Borromean windows of AAABC and its parts, in soft-core wells

Particles move in the three-dimensional continuum at zero total momentum, with H = Σkᵢpᵢ² + gΣxᵢⱼ v(rᵢⱼ), p = −i∇ and v(r) = exp(−(r/0.5)²) − exp(−r²). Here k = ħ²/2m is 1/2 for A, 1 for B and 1/10 for C, and x is 0.67 for AA, 1 for AB, 0.34 for AC and 0.59 for BC. Like particles are bosons. For AAA, AAB, AAC, ABC, AAAB, AAAC, AABC and AAABC, numbered as written, bound the critical g above which H has negative spectrum. Which can be bound while none of their parts is?

Bounds are rounded outwards (lower ones down, upper ones up), which can only narrow a proved window. The table's ratios come from the printed bounds, and are also rounded outwards.

Counting nodes at zero energy shows that p² + gv first binds at g₀ ∈ [3.3324, 3.3325]. So a pair binds at g₀(kᵢ + kⱼ)/x, which is in [4.973, 4.974] for AA, [4.998, 4.999] for AB, [5.880, 5.881] for AC and [6.212, 6.214] for BC.
If the kinetic energy T is at least Σaᵢⱼpᵢⱼ², with each pᵢⱼ conjugate to rᵢⱼ, then H ≥ 0 for g ≤ g₀ min(a/x). The naive shares (kᵢ + kⱼ)/(number of bodies − 1) drop each pair's overall motion, and Hall and Post's (kᵢ + kⱼ)(mᵢ + mⱼ)/Σm do not. Better still, take a simplex with squared edges Dᵢⱼ, put (Dⱼₗ − Dᵢₗ)/2Dᵢⱼ of each spectator's pₗ into pᵢⱼ, match T whenever pᵢ = −pⱼ and the rest vanish, and tune D until a is nearly proportional to x. Shares and their equations are exact rationals, used unrounded, and decimals of a/x are rounded down. In the other direction, a trial state has negative energy above g = ⟨T⟩/⟨−Σxv⟩.

AAA. For AA, the naive a/x = 0.7462 gives 2.486, and Hall and Post's 0.9950 gives 3.315. A Gaussian with ⟨r²⟩ ≈ 3.67 has ⟨T⟩ ≤ 1.225 and ⟨Σxv⟩ ≤ −0.2570, so its energy is negative from g = 4.767.

AAB. For AA and AB, the naive a/x = (0.7462, 3/4) gives 2.486, and Hall and Post's (1.194, 9/10) gives 2.999. Edges D₁₂ = 14 and D₁₃ = 17 give p₁₂ = (p₁ − p₂)/2 and p₁₃ = (p₁ − p₃)/2 + (3/34)p₂. Matching needs
a₁₂ + (98/289) a₁₃ = 1
(1/4) a₁₂ + (389/289) a₁₃ = 3/2
so T = (484/729) p₁₂² + (1445/1458) (p₁₃² + p₂₃²). Now a/x ≥ (0.9909, 0.9910), and nothing binds up to 3.302. A Gaussian with ⟨r²⟩ ≈ (3.28, 3.85) has ⟨T⟩ ≤ 1.615 and ⟨Σxv⟩ ≤ −0.3398, so its energy is negative from g = 4.753.

AAC. For AA and AC, the naive a/x = (0.7462, 15/17) gives 2.486, and Hall and Post's (0.4264, 1.512) gives only 1.420. Edges D₁₂ = 21 and D₁₃ = 17 give p₁₂ = (p₁ − p₂)/2 and p₁₃ = (p₁ − p₃)/2 − (2/17)p₂. Matching needs
a₁₂ + 0.7630 a₁₃ ≈ 1
(1/4) a₁₂ + 1.1462 a₁₃ ≈ 0.6
so T ≈ 0.7205 p₁₂² + 0.3663 (p₁₃² + p₂₃²). Now a/x ≥ (1.075, 1.077), and nothing binds up to 3.582. A Gaussian with ⟨r²⟩ ≈ (4.06, 3.40) has ⟨T⟩ ≤ 0.8849 and ⟨Σxv⟩ ≤ −0.1713, so its energy is negative from g = 5.166.

ABC. For AB, AC and BC, the naive a/x = (3/4, 15/17, 0.9322) gives 2.499, and Hall and Post's (9/26, 1.628, 1.577) gives only 1.153. Edges D₁₂ = 56, D₁₃ = 38 and D₂₃ = 50 give p₁₂ = (p₁ − p₂)/2 + (3/28)p₃, p₁₃ = (p₁ − p₃)/2 − (3/38)p₂ and p₂₃ = (p₂ − p₃)/2 − (9/50)p₁. Matching needs
a₁₂ + 0.3352 a₁₃ + 0.4624 a₂₃ ≈ 1.5
0.1543 a₁₂ + a₁₃ + 0.1024 a₂₃ ≈ 0.6
0.3686 a₁₂ + 0.1773 a₁₃ + a₂₃ ≈ 1.1
so T ≈ 1.083 p₁₂² + 0.3678 p₁₃² + 0.6357 p₂₃². Now a/x ≥ (1.082, 1.081, 1.077), and nothing binds up to 3.588. A Gaussian with ⟨r²⟩ ≈ (4.07, 2.96, 3.71) has ⟨T⟩ ≤ 1.265 and ⟨Σxv⟩ ≤ −0.2434, so its energy is negative from g = 5.198.

AAAB. For AA and AB, the naive a/x = (0.4975, 1/2) gives 1.657, and Hall and Post's (0.8528, 9/14) gives 2.142. Edges D₁₂ = 19 and D₁₄ = 23 give p₁₂ = (p₁ − p₂)/2 and p₁₄ = (p₁ − p₄)/2 + (2/23)(p₂ + p₃). Matching needs
(3/2) a₁₂ + 0.3412 a₁₄ ≈ 1
(1/2) a₁₂ + 1.6890 a₁₄ ≈ 1.5
so T = 0.4982 (p₁₂² + p₁₃² + p₂₃²) + 0.7406 (p₁₄² + p₂₄² + p₃₄²). Now a/x ≥ (0.7435, 0.7406), and nothing binds up to 2.467. A Gaussian with ⟨r²⟩ ≈ (3.37, 3.94) has ⟨T⟩ ≤ 2.267 and ⟨Σxv⟩ ≤ −0.6371, so its energy is negative from g = 3.559.

AAAC. For AA and AC, the naive a/x = (0.4975, 10/17) gives 1.657, and Hall and Post's (0.3731, 45/34) gives only 1.243. Edges D₁₂ = 19 and D₁₄ = 15 give p₁₂ = (p₁ − p₂)/2 and p₁₄ = (p₁ − p₄)/2 − (2/15)(p₂ + p₃). Matching needs
(3/2) a₁₂ + (361/450) a₁₄ = 1
(1/2) a₁₂ + (571/450) a₁₄ = 3/5
so T = (443/845) (p₁₂² + p₁₃² + p₂₃²) + (45/169) (p₁₄² + p₂₄² + p₃₄²). Now a/x ≥ (0.7824, 0.7831), and nothing binds up to 2.607. A Gaussian with ⟨r²⟩ ≈ (3.98, 3.25) has ⟨T⟩ ≤ 1.443 and ⟨Σxv⟩ ≤ −0.3840, so its energy is negative from g = 3.758.

AABC. For AA, AB, AC and BC, the naive a/x = (0.4975, 1/2, 10/17, 0.6214) gives 1.657, and Hall and Post's (0.3980, 3/10, 24/17, 1.367) gives only 0.999. Edges D₁₂ = 63, D₁₃ = 76, D₁₄ = 50 and D₃₄ = 65 give p₁₂ = (p₁ − p₂)/2, p₁₃ = (p₁ − p₃)/2 + (13/152)p₂ + (15/152)p₄, p₁₄ = (p₁ − p₄)/2 − (13/100)p₂ − (11/100)p₃ and p₃₄ = (p₃ − p₄)/2 − (1/5)(p₁ + p₂). Matching needs
a₁₂ + 0.3436 a₁₃ + 0.7938 a₁₄ ≈ 1
(1/4) a₁₂ + 1.3428 a₁₃ + 0.3725 a₁₄ + 0.49 a₃₄ ≈ 1.5
(1/4) a₁₂ + 0.1612 a₁₃ + 1.1369 a₁₄ + 0.09 a₃₄ ≈ 0.6
0.7168 a₁₃ + 0.3042 a₁₄ + a₃₄ ≈ 1.1
so T ≈ 0.5214 p₁₂² + 0.7777 (p₁₃² + p₂₃²) + 0.2663 (p₁₄² + p₂₄²) + 0.4615 p₃₄². Now a/x ≥ (0.7782, 0.7776, 0.7831, 0.7822), and nothing binds up to 2.591. A Gaussian with ⟨r²⟩ ≈ (3.59, 4.17, 2.95, 3.65) has ⟨T⟩ ≤ 1.859 and ⟨Σxv⟩ ≤ −0.4957, so its energy is negative from g = 3.751.

AAABC. For AA, AB, AC and BC, the naive a/x = (0.3731, 3/8, 15/34, 0.4661) gives 1.243, and Hall and Post's (0.3511, 9/34, 1.245, 1.206) gives only 0.882. Edges D₁₂ = 81, D₁₄ = 97, D₁₅ = 63 and D₄₅ = 81 give p₁₂ = (p₁ − p₂)/2, p₁₄ = (p₁ − p₄)/2 + (8/97)(p₂ + p₃) + (9/97)p₅, p₁₅ = (p₁ − p₅)/2 − (1/7)(p₂ + p₃) − (8/63)p₄ and p₄₅ = (p₄ − p₅)/2 − (17/81)(p₁ + p₂ + p₃). Matching needs
(3/2) a₁₂ + 0.3487 a₁₄ + (81/98) a₁₅ ≈ 1
(1/2) a₁₂ + 1.6786 a₁₄ + 0.3936 a₁₅ + 0.5039 a₄₅ ≈ 1.5
(1/2) a₁₂ + 0.1660 a₁₄ + (123/98) a₁₅ + 0.0842 a₄₅ ≈ 0.6
1.0542 a₁₄ + 0.4174 a₁₅ + a₄₅ ≈ 1.1
so T ≈ 0.4088 (p₁₂² + p₁₃² + p₂₃²) + 0.6126 (p₁₄² + p₂₄² + p₃₄²) + 0.2096 (p₁₅² + p₂₅² + p₃₅²) + 0.3667 p₄₅². Now a/x ≥ (0.6101, 0.6126, 0.6163, 0.6215), and nothing binds up to 2.033. A Gaussian with ⟨r²⟩ ≈ (3.63, 4.21, 2.93, 3.60) has ⟨T⟩ ≤ 2.457 and ⟨Σxv⟩ ≤ −0.8332, so its energy is negative from g = 2.949.

Sums of correlated Gaussians (their number and time in brackets) give upper bounds. The last column is the critical g relative to the g at which one of the cluster's pairs first binds, so it is at most 1.
cluster | critical g ≥ | ≤, small basis | ≤, large basis | ratio
AAA | 3.315 | 3.948 (8, 0.3 s) | 3.943 (32, 3.2 s) | [0.666, 0.793]
AAB | 3.302 | 3.952 (8, 0.2 s) | 3.930 (32, 0.9 s) | [0.663, 0.791]
AAC | 3.582 | 4.289 (8, 0.1 s) | 4.266 (32, 1.3 s) | [0.720, 0.858]
ABC | 3.588 | 4.322 (8, 0.1 s) | 4.284 (32, 0.6 s) | [0.717, 0.858]
AAAB | 2.467 | 3.132 (6, 0.2 s) | 3.113 (28, 4.1 s) | [0.495, 0.626]
AAAC | 2.607 | 3.303 (6, 0.3 s) | 3.283 (28, 3.9 s) | [0.524, 0.661]
AABC | 2.591 | 3.290 (10, 0.2 s) | 3.271 (48, 4.4 s) | [0.520, 0.658]
AAABC | 2.033 | 2.666 (6, 0.3 s) | 2.646 (28, 8.5 s) | [0.408, 0.533]
AAA is bound with no bound part for 3.943 < g ≤ 4.973. AAB is bound with no bound part for 3.930 < g ≤ 4.973. AAC is bound with no bound part for 4.266 < g ≤ 4.973. ABC is bound with no bound part for 4.284 < g ≤ 4.998. AAAB is bound with no bound part for 3.113 < g ≤ 3.302. AAAC is bound with no bound part for 3.283 < g ≤ 3.315. AABC is bound with no bound part for 3.271 < g ≤ 3.302. AAABC has negative spectrum before any pair does, but AAAB is only excluded up to 2.467, so which of them binds first is undecided.